Three-index conditions on a few orbitals: triplet TiH⁻, (4e, 6o)

The bond length is set to 1.81 Å. H is the Coulomb Hamiltonian of 4 electrons in the 6 natural orbitals of a ³B₁ CASSCF/cc-pVDZ solution, with 10 inner orbitals (6 a₁, 2 b₁, 2 b₂) kept full. This finite model is defined by its integrals in double precision, and its lower bounds say nothing about the continuum.

Orbitals (C2v labels; outer means beyond the valence shells):
1 (a₁): H 1sσ
2 (a₁), 3 (a₂): Ti 3dδ
4 (b₁), 5 (b₂): Ti 3dπ
6 (a₁): outer H sσ

The determinant Φ with occupations |210100⟩ and unpaired spins up lies at −848.9520 hartree. E is H's lowest triplet eigenvalue, in millihartree (mEh) from there, and −E will be called the correlation energy. On which orbitals must T1 and T2′ be imposed to mend the DQG lower bound?

Energy bounds are rounded outwards (lower ones down, upper ones up). The gaps and percentages that follow come from the printed numbers, and are rounded up where marked ≤.

⟨H⟩ is linear in the one- and two-electron density matrices (the moments), so its minimum under conditions that every state obeys is a lower bound, here certified in interval arithmetic. The minimizing moments are called the optimum. With annihilators a, occupations n = a†a and their total N, ⟨B†B⟩ ≥ 0 for any linear combination B of monomials aa (D), a†a† (Q) or a†a (G). For aaa (T1) or a†aa (T2), the three-electron terms cancel in ⟨B†B + BB†⟩ ≥ 0. T2′ is ⟨B†B + CC†⟩ ≥ 0, where C is of type a†aa and B adds single annihilators to it. With S_z = S = 1, the sum rules are ⟨X(N↑ − 3)⟩ = ⟨X(N↓ − 1)⟩ = ⟨XS₊⟩ = 0 for X = 1 or a†a.

Full CI (28 ³B₁ functions) gives a state Ψ with the leading weights |210100⟩ 0.4946, |201010⟩ 0.4946, |010102⟩ 0.0052, |001012⟩ 0.0052 and occupations 1.979, 0.500, 0.500, 0.500, 0.500, 0.021. With such a weight, Φ may lie well above the Hartree–Fock determinant, which would make relative gaps look smaller. Another triplet has practically the same energy, so an optimum may resemble a mixture of states more than Ψ. Ψ proves E ≤ −24.7155 and is numerically exact, so a lower bound's gap to that is its own slack. DQG gives E ≥ −24.8525 in 0.08 s, a gap of 0.1370 mEh, or 0.55% of the correlation energy.

Restricted to k orbitals, T1 and T2′ are matrices with one row for each operator, or C(2k,3) + 2k C(2k,2) + 2k rows. The DQG optimum, with (uncertified) occupations 1.978, 0.500, 0.500, 0.500, 0.500, 0.021, violates them by over 10⁻⁵ on 1 of the 15 pairs, 10 of the 20 triples and 15 of the 15 quadruples of orbitals. An eigenvalue is the least value of a condition's mean square over B with coefficients of norm 1. Each line below adds the conditions on one of the most violated sets to DQG, or on all sets of a size at once, as separate matrices.
orbitals | rows | lowest eigenvalue | E ≥ | DQG gap closed
{1,6} | 32 | −0.00005 | −24.8500 | 1.8%
{1,2,3} | 116 | −0.00070 | −24.8517 | 0.6%
{2,3,6} | 116 | −0.00062 | −24.8518 | 0.5%
{1,4,5} | 116 | −0.00058 | −24.8519 | 0.4%
{1,2,3,6} | 288 | −0.0010 | −24.8422 | 7.5%
{1,2,3,4} | 288 | −0.00070 | −24.8516 | 0.7%
{1,2,3,5} | 288 | −0.00070 | −24.8516 | 0.7%
{2,3,4,6} | 288 | −0.00062 | −24.8518 | 0.5%
all pairs | 480 | – | −24.8500 | 1.8%
all triples | 2320 | – | −24.8379 | 11%
all quadruples | 4320 | – | −24.8277 | 18%

Now grow the best of those quadruples, 1 [H 1sσ], 2, 3 [Ti 3dδ] and 6 [outer H sσ], by adding each time the orbital that exposes the lowest eigenvalue. The DQG optimum violates T1 on the set. For B = a₆↓a₃↑a₂↑ (braces are anticommutators), {B†, B} = n₂↑n₃↑n₆↓ + (1−n₂↑)(1−n₃↑)(1−n₆↓) = 1 − n₂↑ − n₃↑ − n₆↓ + n₂↑n₃↑ + n₂↑n₆↓ + n₃↑n₆↓ has the rounded mean 0.0000 in Ψ, but −0.0006 in that optimum.
The DQG optimum violates T2′ on the set. For B = a†₁↓a₃↑a₂↑, {B†, B} = (1−n₁↓)n₂↑n₃↑ + n₁↓(1−n₂↑)(1−n₃↑) = n₁↓ − n₁↓n₂↑ − n₁↓n₃↑ + n₂↑n₃↑ has the rounded mean 0.0000 in Ψ, but −0.0007 in that optimum. With 288 rows on {1,2,3,6} (0.2 s), E ≥ −24.8422: 7.5% of the DQG gap is closed.

Adding orbital 4 or 5 would expose an eigenvalue of −0.00009 or −0.00009, so 4 [Ti 3dπ] is next. The previous optimum violates T1 on the enlarged set. For B = a₆↑a₄↑a₁↑, {B†, B} = n₁↑n₄↑n₆↑ + (1−n₁↑)(1−n₄↑)(1−n₆↑) = 1 − n₁↑ − n₄↑ − n₆↑ + n₁↑n₄↑ + n₁↑n₆↑ + n₄↑n₆↑ has the mean 0.00002 in Ψ, but −0.00003 in that optimum.
The previous optimum violates T2′ on the enlarged set. Take B₁ = a₁↑, B₂ = n₄↑a₁↑ and B₃ = a†₂↑a₆↑a₁↑.
rounded mean of | Ψ | optimum
B₁†B₁ = n₁↑ | 0.989491 | 0.989286
{B₂†, B₂} = n₁↑n₄↑ + (1−n₁↑)n₄↑ | 0.499961 | 0.500037
{B₃†, B₃} = n₁↑(1−n₂↑)n₆↑ + (1−n₁↑)n₂↑(1−n₆↑) | 0.000099 | 0.000014
B₁†B₂ = n₁↑n₄↑ | 0.494696 | 0.494646
B₁†B₃ = n₁↑a†₂↑a₆↑ | 0.000000 | 0.000000
{B₂†, B₃} = [n₁↑n₄↑ + (1−n₁↑)n₄↑]a†₂↑a₆↑ = n₄↑a†₂↑a₆↑ | 0.000022 | −0.002455
For B = B₁ − 2B₂ − 155B₃ and C = −2B₂ − 155B₃, the last column gives ⟨B†B + CC†⟩ = 0.989286 + 4×0.500037 + 24025×0.000014 − 4×0.494646 − 310×0.000000 − 620×0.002455 = −0.174900, against 3.402666 in Ψ. With 580 rows on {1,2,3,4,6} (0.3 s), E ≥ −24.8330: 14% of the DQG gap is closed.

Orbital 5 [Ti 3dπ] comes last. The previous optimum violates T1 on the enlarged set. Take B₁ = a₅↑a₃↑a₁↑, B₂ = a₄↑a₂↑a₁↑ and B₃ = a₆↑a₄↑a₁↑.
rounded mean of | Ψ | optimum
{B₁†, B₁} = n₁↑n₃↑n₅↑ + (1−n₁↑)(1−n₃↑)(1−n₅↑) = 1 − n₁↑ − n₃↑ − n₅↑ + n₁↑n₃↑ + n₁↑n₅↑ + n₃↑n₅↑ | 0.4999 | 0.2289
{B₂†, B₂} = n₁↑n₂↑n₄↑ + (1−n₁↑)(1−n₂↑)(1−n₄↑) | 0.4999 | 0.2286
{B₃†, B₃} = n₁↑n₄↑n₆↑ + (1−n₁↑)(1−n₄↑)(1−n₆↑) | 0.0000 | 0.0000
{B₁†, B₂} = [n₁↑ + (1−n₁↑)]a†₃↑a†₅↑a₄↑a₂↑ = a†₃↑a†₅↑a₄↑a₂↑ | −0.4998 | −0.2266
{B₁†, B₃} = [n₁↑ + (1−n₁↑)]a†₃↑a†₅↑a₆↑a₄↑ = a†₃↑a†₅↑a₆↑a₄↑ | 0.0000 | 0.0047
{B₂†, B₃} = −[n₁↑n₄↑ − (1−n₁↑)(1−n₄↑)]a†₂↑a₆↑ = (1 − n₁↑ − n₄↑)a†₂↑a₆↑ | 0.0000 | 0.0002
For B = B₁ + B₂ − B₃, the last column gives ⟨B†B + BB†⟩ = 0.2289 + 0.2286 + 0.0000 − 2×0.2266 − 2×0.0047 − 2×0.0002 = −0.0055, against 0.0002 in Ψ.
The previous optimum violates T2′ on the enlarged set. Take B₁ = a†₆↓a₅↑a₃↑, B₂ = a†₆↓a₄↑a₂↑ and B₃ = a†₆↓a₆↑a₄↑.
rounded mean of | Ψ | optimum
{B₁†, B₁} = n₃↑n₅↑(1−n₆↓) + (1−n₃↑)(1−n₅↑)n₆↓ = n₆↓ + n₃↑n₅↑ − n₃↑n₆↓ − n₅↑n₆↓ | 0.4999 | 0.2290
{B₂†, B₂} = n₂↑n₄↑(1−n₆↓) + (1−n₂↑)(1−n₄↑)n₆↓ | 0.4999 | 0.2286
{B₃†, B₃} = n₄↑n₆↑(1−n₆↓) + (1−n₄↑)(1−n₆↑)n₆↓ | 0.0001 | 0.0001
{B₁†, B₂} = [(1−n₆↓) + n₆↓]a†₃↑a†₅↑a₄↑a₂↑ = a†₃↑a†₅↑a₄↑a₂↑ | −0.4998 | −0.2266
{B₁†, B₃} = [(1−n₆↓) + n₆↓]a†₃↑a†₅↑a₆↑a₄↑ = a†₃↑a†₅↑a₆↑a₄↑ | 0.0000 | 0.0047
{B₂†, B₃} = −[n₄↑(1−n₆↓) − (1−n₄↑)n₆↓]a†₂↑a₆↑ = −(n₄↑ − n₆↓)a†₂↑a₆↑ | 0.0000 | 0.0002
For B = B₁ + B₂ − B₃, the last column gives ⟨B†B + BB†⟩ = 0.2290 + 0.2286 + 0.0001 − 2×0.2266 − 2×0.0047 − 2×0.0002 = −0.0053, against 0.0003 in Ψ. With 1,024 rows on {1,2,3,4,5,6} (0.7 s), E ≥ −24.7157: 99.9% of the DQG gap is closed, and 0.0002 mEh (≤ 0.00081% of the correlation energy) is left.

Leaving one orbital out loses part of the full gain, from DQG to T1 and T2′ on all orbitals:
orbital | occupation in Ψ | E ≥ | share of the full gain lost
1 [H 1sσ] | 1.979 | −24.7656 | 36%
2 [Ti 3dδ] | 0.500 | −24.8268 | 81%
3 [Ti 3dδ] | 0.500 | −24.8268 | 81%
4 [Ti 3dπ] | 0.500 | −24.8330 | 86%
5 [Ti 3dπ] | 0.500 | −24.8330 | 86%
6 [outer H sσ] | 0.021 | −24.7882 | 53%